Lower bounds from spin-reflection positivity for a 3×3 torus in the attractive Hubbard model

The nine sites have one orbital each, and the 18 bonds are 1–2–3, 4–5–6, 7–8–9, 1–3, 1–4, 1–7, 2–5, 2–8, 3–6, 3–9, 4–6, 4–7, 5–8, 6–9 and 7–9. The Hamiltonian is H = −t Σ hᵢⱼ + U Σ nᵢ↑nᵢ↓, where hᵢⱼ = Σσ (c†ᵢσ cⱼσ + h.c.) hops along a bond. Here t = 1 and U = −8, so energies are in units of t.

E(N) is the lowest energy of this finite lattice model with N electrons. We certify E(10) and its even neighbours.

Bounds are rounded outwards (lower ones down, upper ones up), unless marked ≈. Differences and percentages come from the printed numbers.

Every multiplet of 10 electrons has a state with five of each spin. Its amplitudes form a 126×126 matrix W, indexed by the up and down occupations a and b. H acts as L(W) = TW + WT + D∘W, where T is the one-body operator for five spinless fermions, ∘ multiplies entries and D(a, b) = −8a·b. So D is minus a Gram matrix.

Replacing a Hermitian W by |W| can't raise that term and changes no other, so some lowest state has W₀ ⪰ 0 (Lieb). If W ≻ 0 and L(W) ⪰ eW, then E(10) tr(W₀W) = tr(W₀L(W)) ≥ e tr(W₀W). This matrix form of Barta's bound needs only 126×126 factorizations for 15,876 amplitudes. The one-electron levels are −4, −1 (four times) and 2 (four times). W = 1 has L(W) = 2T − 40, so the lowest five give e ≈ 2×(−8.000) − 40 = −56.000. The best determinant found gives −42.89121 and a converged Lanczos vector −44.91219. Errors below are measured from the latter, as shares of the correlation energy between the two, 2.02098.

The matrix exp(−βT) is a number-projected BCS state, and multiplying its entries by exp(−gD), a Gutzwiller factor, keeps it positive. With tr W² = 1 and δ = 10⁻⁷ added to the diagonal, the largest e and the Rayleigh quotient bracket E(10) (a dash is below −100):

β | g = 0 | g = 0.05 | g = 0.1 | g = 0.2 | g = 0.3
0.1 | [−50.8, −43.0] | [−52.2, −42.2] | [−53.3, −41.6] | [−54.8, −40.7] | [−56, −40.3]
0.2 | [−47.1, −44.33] | [−49.3, −43.6] | [−51.0, −42.8] | [−53.5, −41.4] | [−54.8, −40.6]
0.3 | [−61, −44.41] | [−47.0, −44.42] | [−49.1, −43.6] | [−52.3, −41.9] | [−54.2, −40.9]
0.5 | [–, −43.0] | [−51.9, −44.64] | [−46.4, −44.58] | [−50.3, −42.8] | [−53.0, −41.4]
1 | [–, −39.6] | [−72, −42.9] | [−51.9, −44.45] | [−47.9, −43.8] | [−51.1, −42.1]
2 | [–, −38.2] | [−95, −41.7] | [−66, −43.7] | [−62, −44.01] | [−63, −42.4]

The best lower bound here, at β = 0.5 and g = 0.1, errs by 74%, and the best upper bound, at β = 0.5 and g = 0.05, by 13%. Lanczos vectors grown from W = 1 needn't be positive, so δ is tuned for their lower bounds.

steps | least eigenvalue of W | δ | E(10) ≥ | error | E(10) ≤ | error
4 | 0.006 | 0.03 | −46.65 | 86% | −44.543 | 18%
8 | 0.009 | 0.01 | −45.69 | 38% | −44.883 | 1.4%
12 | 0.006 | 0.003 | −45.13 | 11% | −44.9105 | 0.084%
16 | 0.007 | 0.001 | −44.979 | 3.3% | −44.91215 | 0.0020%

After 42 Lanczos steps, W's eigenvalues begin 0.541, 0.213, 0.213, 0.213 and 0.213. With δ = 10⁻⁷ it proves −44.91221 ≤ E(10) ≤ −44.91219, in 0.04 s. Other sectors go the same way.

N | size of W | free electrons | E(N) ≥ | E(N) ≤ | E(N) − E(N − 2)
4 | 36 | −10.000 | −19.8218 | −19.8217 | –
6 | 84 | −12.000 | −28.6095 | −28.6094 | [−8.7878, −8.7876]
8 | 126 | −14.000 | −36.9637 | −36.9636 | [−8.3543, −8.3541]
10 | 126 | −16.000 | −44.9123 | −44.9121 | [−7.9487, −7.9484]
12 | 84 | −12.000 | −52.0620 | −52.0619 | [−7.1499, −7.1496]
14 | 36 | −8.000 | −58.9164 | −58.9163 | [−6.8545, −6.8543]

So at N = 10 the next pair costs 0.7985 to 0.7991 more than the last, against 6.000 for free electrons.